Ising model on the strained honeycomb lattice, with J₁, J₂, W and h

The infinite strained honeycomb lattice has sites (0,0), (0,2), repeated with periods (1,3) and (−1,3), with metric R² = 4x² + y². Each site has a spin σ = ±1, and H = Σ J σᵢσⱼ + Σ W σᵢσⱼσₖ − Σ h σᵢ, counting each pair once, with couplings labelled by symmetry class. W acts on every image of the triangle (1,−1), (0,0), (0,2) (2 per site).

class | R² | example | pairs per site
1 | 4 | (0,0) to (0,2) | 1/2
2 | 5 | (1,−1) to (0,0) | 1

Bound the ground-state energy per site, E₀, for (J₁, J₂, W, h) = (6, 1, −2, 1), (4, −1, −1, 1) and (−5, 3, −1, 3).

With spatial averages M = ⟨σ⟩, C = ⟨σᵢσⱼ⟩ and T = ⟨σᵢσⱼσₖ⟩, the energy per site is E = (1/2)J₁C₁ + J₂C₂ + 2WT − hM. An inequality that holds in every state of a small cluster can be averaged over all the cluster's symmetry images. That makes it a linear constraint on these moments in any configuration, periodic or not. Below, a, b, c, … are the values on a cluster's sites, in order, and brackets give the classes of their pairs. Each step adds a constraint that the last optimum violates, and minimizes E again. The steps were picked from a wider search, with the final certificate known.

For (6, 1, −2, 1), E = −M + 3C₁ + C₂ − 4T. Term by term, E ≥ −9 at the moments (M, C₁, C₂, T) = (1, −1, −1, 1).
On the pair a (0,0), b (0,2) [in class 1], L₁ = ⟨(1−a)(1−b)⟩ = 1 − 2M + C₁ ≥ 0. It was −2 at the last optimum; now linear programming gives E ≥ −8 at (0, −1, −1, 1).
On the triangle a (1,−1), b (0,0), c (0,2) [bc in class 1; abc in T], ⟨(1−a)(1−b)(1−c) + (1−a)(1+b)(1+c)⟩ = 2 − 2M + 2C₁ − 2T, so L₂ = 1 − M + C₁ − T ≥ 0. It was −1; now E ≥ −7 at (−1, −1, −1, 1).
On (1,−1), (0,0) [in class 2], L₃ = ⟨(1+a)(1+b)⟩ = 1 + 2M + C₂ ≥ 0. It was −2; now E ≥ −5 at (0, 0, −1, 1).
The certificate is E + 5 = 3L₂ + L₃ + (1 − T), in which no term is negative. From above, a search of periodic cells suggests σ = +1 only where y ≡ 0, 5 mod 9 (6-site cell). Per cell 2 of 3 and 4 of 6 pairs are antiparallel, and the moments are (−1/3, −1/3, −1/3, 1), so E₀ = −5.
Relative to the ordering energy (a uniformly random configuration’s energy minus this one’s), 5, the gap went 80%, 60%, 40%, 0, and dropping one constraint reopens it to 60% (L₂) or 40% (L₃). The simpler choice of σ = −1 only where y ≡ 0 mod 3 (2-site cell) has moments (0, −1, −1, 0), so the certificate's nonzero term is 1 − T = 1, and it lies 1 above the lower bound.

For (4, −1, −1, 1), E = −M + 2C₁ − C₂ − 2T. With L₁ to L₃, E ≥ −4 at (−1, −1, 1, 1).
On (1,−1), (0,0), (0,2) [ab in class 2; abc in T], ⟨(1−a)(1+b)(1+c) + (1+a)(1−b)(1+c)⟩ = 2 + 2M − 2C₂ − 2T, so L₄ = 1 + M − C₂ − T ≥ 0. It was −2; now E ≥ −3 at (0, −1, 1, 0).
The certificate is E + 3 = (3/2)L₂ + (1/2)L₄ + (1/2)(1 + C₁) + (1/2)(1 − C₂). Take σ = −1 only where y ≡ 0, 5 mod 6 (4-site cell). Per cell 2 of 2 and 0 of 4 pairs are antiparallel, which matches the optimum, so E₀ = −3.
Relative to the ordering energy, 3, the gap went 33%, 0, and dropping one constraint reopens it to 33% (L₂) or 33% (L₄). For general couplings the multipliers are (h − 2W)/2 on L₂, (−2W − h)/2 on L₄, (J₁ + 2W − h)/2 on (1 + C₁) and (2W + h − 2J₂)/2 on (1 − C₂). Varying J₂ alone, the proof holds for J₂ ≤ −1/2.

For (−5, 3, −1, 3), E = −3M − (5/2)C₁ + 3C₂ − 2T. With L₁ to L₄, E ≥ −21/2 at (1, 1, −1, 1).
On the sites of L₃, L₅ = ⟨(1−a)(1−b)⟩ = 1 − 2M + C₂ ≥ 0. It was −2; now E ≥ −15/2 at (0, 1, −1, 1).
On the sites of L₄, ⟨(1−a)(1−b)(1−c) + (1+a)(1+b)(1−c)⟩ = 2 − 2M + 2C₂ − 2T, so L₆ = 1 − M + C₂ − T ≥ 0. It was −1; now E ≥ −11/2 at (0, 1, −1, 0).
The certificate is E + 11/2 = (1/2)L₅ + 2L₆ + (5/2)(1 − C₁) + (1/2)(1 + C₂). Take σ = −1 only where x ≡ 0 mod 2 (4-site cell). Per cell 0 of 2 and 4 of 4 pairs are antiparallel, which matches the optimum, so E₀ = −11/2.
Relative to the ordering energy, 11/2, the gap went 91%, 36%, 0, and dropping one constraint reopens it to 18% (L₅) or 36% (L₆). As M = −(1/2)L₅ + (1/2)(1 + C₂), any configuration within ε of E₀ has −ε ≤ M ≤ ε.

The searches whose results were kept took 0.01 s, with candidate clusters and inequalities already listed.